Weighted clusters for the spin-1/2 Heisenberg model in a field on a bond-depleted triangular lattice, J = (1, 1), h = 1.2

Spins 1/2 sit on an infinite triangular lattice with 1/4 of its bonds removed. Its 2D cell has four sites (A, B1 to B3), and B1(0,−1) is B1 shifted by (0,−1) cells. Each cell's nine bonds form two symmetry classes:
class 1, J₁ = 1: B1–B2, B1–B3, B2–B3 (making triangles)
class 2, J₂ = 1: A–B1, A–B1(0,−1), A–B2, A–B2(−1,0), A–B3(−1,0), A–B3(0,−1) (making a connected net)
H = Σ J Sᵢ·Sⱼ − h Σ Sᶻᵢ counts each bond once, with h = 1.2 and ħ = 1. Bound the ground-state energy per site, e.

Bounds are rounded outwards (lower ones down, upper ones up), and the levels in the term-by-term sum down; a tiny safety margin can shift even round values. Unless stated otherwise, gaps and percentages come from the printed numbers.

Let c₁, c₂ be the means of ⟨S·S⟩ over each class and m(A), m(B) those of ⟨Sᶻ⟩ over each letter's sites. Then e = 0.75 c₁ + 1.5 c₂ − 0.3 m(A) − 0.9 m(B). Let each bond take the field 0.2 |J| from an A site and 0.3 |J| from a B site. One bond splits by its total Sᶻ, with levels −0.75, 0.25, −0.05, 0.55 in class 1; −0.25 ± √0.2525, 0, 0.5 in class 2. Term by term, e ≥ −(3/4) × 0.75 − (3/2) × 0.7525 > −1.6913.

Any state bounds e from above. These repeat a unit along the given cell vectors, perhaps with commuting or disjoint gates on top, so that interval arithmetic can evaluate them on the infinite lattice.
optimized unit | repeated by | e ≤
four unentangled spins | (1,0) (0,1) | −0.4875 + 10⁻⁶
four spins with 9 commuting gates exp(−iθSᶻSᶻ), one a bond, in local axes | (1,0) (0,1) | −0.6046
one 12-site cluster | (1,1) (1,−2) | −0.5805
one 12-site cluster joined by three 4-site gates | (1,1) (1,−2) | −0.6168

For Anderson's cluster bound, spread one cell's total couplings, 3 for c₁, 6 for c₂, −1.2 for m(A) and −3.6 for m(B), over the matching terms in a cluster, to make an operator W. Averaged over its symmetry copies, ⟨W⟩ = 4e in the ground state, so e ≥ λ/4 for its lowest eigenvalue λ. The weights can be tuned, and other terms added with weights that cancel over equivalent places, since neither changes that average. These are six of 50 clusters tried with tuned weights, each the best trade-off of bound and simplicity in its size range, except V, picked as a weaker contrast:
I, A with four of its six neighbours: A, B1, B2, B3(−1,0), B2(−1,0)
II, A with five of its six neighbours and one further site: A, B1, B2, B3(−1,0), B2(−1,0), B1(0,−1), B1(−1,0)
III, a class-2 bond with its seven neighbours: A, B1, B2, B3, B3(−1,0), B2(−1,0), A(0,1), B3(0,−1), B1(0,−1)
IV, a triangle with its seven neighbours and two further sites: A, B1, B2, B3, A(1,0), A(0,1), B3(−1,0), B3(0,−1), B1(0,−1), B2(−1,0), A(1,−1), A(−1,1)
V, a class-1 triangle with its three neighbours and six further sites: B1, B2, B3, A, A(1,0), A(0,1), B1(1,0), B2(0,1), B3(−1,0), B3(0,−1), B1(1,−1), B2(−1,1)
VI, a triangle with its seven neighbours and four further sites: A, B1, B2, B3, A(1,0), A(0,1), B3(−1,0), B3(0,−1), B1(0,−1), B2(−1,0), B1(1,−1), B2(−1,1), A(1,−1), A(−1,1)

The table has certified lower bounds on e, with the number of free weights in brackets. The gap is from a row's best bound to the best trial state's energy, relative to that energy's magnitude, 0.6168.
cluster | sites | bonds by class | equal weights | tuned weights | added pair terms | added three-site terms | gap | seconds
I | 5 | 2+4 | −0.7126 | −0.7126 (2) | −0.7126 (4) | −0.7126 (5) | 16% | 0.2
II | 7 | 4+5 | −0.7829 | −0.6718 (12) | −0.6652 (38) | −0.6617 (110) | 7.3% | 1
III | 9 | 5+8 | −0.7409 | −0.6338 (18) | −0.6282 (64) | −0.6262 (234) | 1.5% | 18
IV | 12 | 5+12 | −0.7391 | −0.6292 (12) | −0.6248 (54) | not run | 1.3% | 9
V | 12 | 3+12 | −0.8360 | −0.6688 (2) | −0.6684 (6) | −0.6662 (12) | 8.0% | 3
VI | 14 | 5+16 | −0.7315 | −0.6292 (15) | −0.6245 (77) | not run | 1.2% | 71
On VI, tuned weights close 89% of the gap from −0.7315 and added pair terms 4.1%. The 9 sites of III beat the 12 of V by 0.04.

Number the sites of IV from 1 to 12. Each row's terms share its weight evenly.
for | terms | equal weight | mean in a ground state of that W | tuned weight
c₁ | 2–3 | 0.6 | 0.038 | 1.005
c₁ | 2–4, 3–4 | 1.2 | 0.158 | 0.979
c₁ | 7–10, 8–9 | 1.2 | −0.098 | 1.016
c₂ | 1–2, 1–3 | 1 | −0.280 | 2.147
c₂ | 1–7, 1–8 | 1 | −0.110 | 1.542
c₂ | 1–9, 1–10 | 1 | −0.328 | 1.532
c₂ | 2–6, 3–5 | 1 | −0.489 | 0.5
c₂ | 4–5, 4–6 | 1 | −0.360 | 0.27
c₂ | 7–12, 8–11 | 1 | −0.676 | 0.009
m(A) | 1 | −0.24 | −0.361 | −0.804
m(A) | 5, 6 | −0.48 | −0.281 | −0.391
m(A) | 11, 12 | −0.48 | −0.074 | −0.005
m(B) | 2, 3 | −36/35 | 0.324 | −2.237
m(B) | 4 | −18/35 | 0.355 | −0.735
m(B) | 7, 8 | −36/35 | 0.118 | −0.32
m(B) | 9, 10 | −36/35 | 0.416 | −0.308
Equal weights let c₂ be −0.676 on 7–12 but −0.110 on the equivalent 1–7. Tuning gives these two terms the weights 0.0045 and 0.77, and both means become −0.307 in a mixture of the tuned W's lowest states. For total Sᶻ = 0, 1, 2, 3, 4, W's lowest levels are −2.5101, −2.5164, −2.5165, −2.5165, −2.5165, and no other sector goes below the least of them. With these rounded weights, interval Cholesky factorization proves W ≥ −2.5165, so e ≥ −0.6292.

That optimum still tells apart operators that the lattice makes equivalent. Added terms equalize the sets (a), (b) and (c) in turn, each the best of up to four tried, using eight of the 42 further free weights.
set | added terms | mean just before its turn | weight
(a) | SˣSˣ + SʸSʸ on 1–4 | 0.026 | −0.268
(a) | SˣSˣ + SʸSʸ on 2–5, 3–6 | 0.084 | 0.197
(a) | SˣSˣ + SʸSʸ on 9–11, 10–12 | 0.134 | 0.071
(b) | SˣSˣ + SʸSʸ on 1–5, 1–6 | 0.031 | −0.093
(b) | SˣSˣ + SʸSʸ on 1–11, 1–12 | 0.033 | 0.038
(b) | SˣSˣ + SʸSʸ on 5–6 | 0.064 | 0.045
(b) | SˣSˣ + SʸSʸ on 5–11, 6–12 | 0.092 | 0.01
(c) | Sᶻ₁Sᶻ₅, Sᶻ₁Sᶻ₆ | 0.088 | −0.146
(c) | Sᶻ₁Sᶻ₁₁, Sᶻ₁Sᶻ₁₂ | 0.095 | 0.066
(c) | Sᶻ₅Sᶻ₆ | 0.106 | 0.083
(c) | Sᶻ₅Sᶻ₁₁, Sᶻ₆Sᶻ₁₂ | 0.068 | −0.003
The 16 earlier weights are now 1.111, 0.8, 1.089, 2.021, 1.628, 1.503, 0.44, 0.309, 0.099, −0.804, −0.366, −0.03, −2.181, −0.595, −0.477, −0.347. With this rounding, W ≥ −2.5060, so e ≥ −0.6265, a gain of 0.0027. With unrounded weights, the three steps bring 74%, 17% and 9% of the gain. The table's −0.6248 comes from a separate certificate, with all 54 free weights tuned to seven decimals.

The best lower bound is the table's entry for VI with added pair terms, whose certificate isn't printed. So −0.6245 ≤ e ≤ −0.6168, which is 0.1293 to 0.1370 below the unentangled state's −0.4875. Diagonalizing 16 sites with periods (2,−2) (1,1) gives an uncertified −0.6207.
uncertified mean | optimum of cluster VI | best trial state | difference × coefficient in e
c₁ | 0.1724 | 0.2120 | 0.0297
c₂ | −0.3082 | −0.3172 | −0.0135
m(A) | −0.2920 | −0.3407 | 0.0146
m(B) | 0.4213 | 0.4469 | −0.0230
The last column adds up to 0.0078, which differs from cluster VI's gap of 0.0077 owing to rounding.

Retuning cluster IV, without added terms, at other values of h gives these bounds, beside its uncertified means:
h | e ≥ | c₁ | c₂ | m(A) | m(B)
0.45 | −0.5132 | −0.24 | −0.20 | −0.01 | 0.08
0.7 | −0.5307 | −0.17 | −0.22 | −0.05 | 0.16
0.95 | −0.5725 | 0.06 | −0.28 | −0.22 | 0.35
1.45 | −0.6898 | 0.18 | −0.31 | −0.30 | 0.43
1.7 | −0.7516 | 0.19 | −0.32 | −0.30 | 0.43
2.2 | −0.8764 | 0.20 | −0.32 | −0.29 | 0.43
Used as a trial state at another h, the original ground state has energy e + (−0.25 m(A) − 0.75 m(B))(h − 1.2), which can't be below that row's bound. Since e ≤ −0.6168, h = 2.2 gives 0.25 m(A) + 0.75 m(B) ≤ (−0.8764 + 0.6168)/(−1) ≤ 0.260 and h = 0.95 gives 0.25 m(A) + 0.75 m(B) ≥ (−0.5725 + 0.6168)/0.25 ≥ 0.177.